The hyperfine ground state of an organic radical with 14 nuclei

A spin 1/2, S₁, has H = Σ A S₁·I (model values, MHz) with 6 × ¹H (I = 1/2, A = 6), 3 × ¹⁹F (I = 1/2, A = 4), 4 × ¹H (I = 1/2, A = −15) and 1 × ¹³C (I = 1/2, A = −24). Bound the lowest energy E₀.

Bounds are rounded outwards (lower ones down, upper ones up), term by term in the sums for δ. Errors come from the printed bounds.

E₀ is at least the sum of the minima of H's parts, and for spins a ≤ b a dot product lies between −a(b+1) and ab. Nucleus by nucleus, E₀ ≥ −6×6×(1/2)×(1/2 + 1) − 3×4×(1/2)×(1/2 + 1) − 4×15×(1/2)×(1/2) − 24×(1/2)×(1/2) = −57.

Call the groups' total spins S₂ to S₅. A star of bonds has no sign problem, so by Perron–Frobenius the ground state has each at its largest size, K = 6×1/2 = 3 for S₂, 3×1/2 = 3/2 for S₃, 4×1/2 = 2 for S₄ and 1/2 for S₅. Lieb–Mattis gives its total spin, S = |3 + 3/2 − 2 − 1/2 − 1/2| = 3/2. The collinear state gives E₀ ≤ −(1/2)×(6×3 + 4×3/2 + 15×2 + 24×1/2) = −33, and group by group E₀ ≥ −6×(1/2)×(3 + 1) − 4×(1/2)×(3/2 + 1) − 15×(1/2)×2 − 24×(1/2)×(1/2) = −38.

Slice the couplings into nested layers, each with one coupling to a sum of spins S(…):
  2 S₁·S₂ ≥ −2×(1/2)×(3 + 1) = −4
  4 S₁·S(2,3) ≥ −4×(1/2)×(9/2 + 1) = −11
  −15 S₁·S₄ ≥ −15×(1/2)×2 = −15
  −24 S₁·S₅ ≥ −24×(1/2)×(1/2) = −6
So E₀ ≥ −36.

The negative couplings give at least −21, and the positive ones can be treated better. For spin 1/2 and A > 0 the ground state has every group up and the central spin down, mixed with single flip-flops. Its energy is −ΣAK/2 − δ, where the secular equation reads δ = Σ A²K/(2ΣAK + 2δ − A). Here 2ΣAK = 48 and A²K = 6²×3 = 108, 4²×3/2 = 24. The right side falls with δ, so upper and lower bounds alternate, starting from half the largest A:
  δ ≤ 3 gives δ ≥ 108/48 + 24/50 ≥ 2.25 + 0.48 = 2.73
  δ ≥ 2.73 gives δ ≤ 108/47.46 + 24/49.46 ≤ 2.276 + 0.486 = 2.762
  δ ≤ 2.762 gives δ ≥ 108/47.524 + 24/49.524 ≥ 2.2725 + 0.4846 = 2.7571
  δ ≥ 2.7571 gives δ ≤ 108/47.5142 + 24/49.5142 ≤ 2.2731 + 0.4848 = 2.7579
So E₀ ≥ −21 − (48/4 + 2.7579) = −35.7579.

From above, couple spins of sizes a and b to c (a ⊗ b → c), step by step. In a coupled state Sᵢ acts as gᵢS(X) (projection theorem), with g = 1 at first. Joining X to Y adds the energy G times the product S(X)·S(Y), where G = Σ A gᵢgⱼ over the bonds between them:
  Align S(1,4,5) to 3: g = 1/6 for spin 1/2 and 2/3 for spin 2, inner bonds −15×1 − 24×0.25 = −21.
  Align S(2,3) to 9/2: g = 1/3 for spin 3/2 and 2/3 for spin 3.
  S(1,4,5) with S(2,3), 3 ⊗ 9/2 → 3/2: product (3.75 − 12 − 24.75)/2 = −16.5, G = 6×(1/6)×(2/3) + 4×(1/6)×(1/3) = 8/9, energy −44/3.
So E₀ ≤ −21 − 44/3 = −107/3, with S = 3/2.

Diagonalizing 67 states certifies −35.718 ≤ E₀ ≤ −35.717 MHz. Measured from the upper end, and relative to the 2.717 that it gains below the collinear state, the errors are 783% for nuclei, 84% for groups, 10% for layers, 1.5% for δ and 1.9% for the coupled state. At total Sᶻ = 3/2, ⟨Sᶻ⟩ ≈ −0.297 for S₁, 2.118 for S₂, 1.169 for S₃, −1.193 for S₄ and −0.298 for S₅, which add up to it apart from rounding.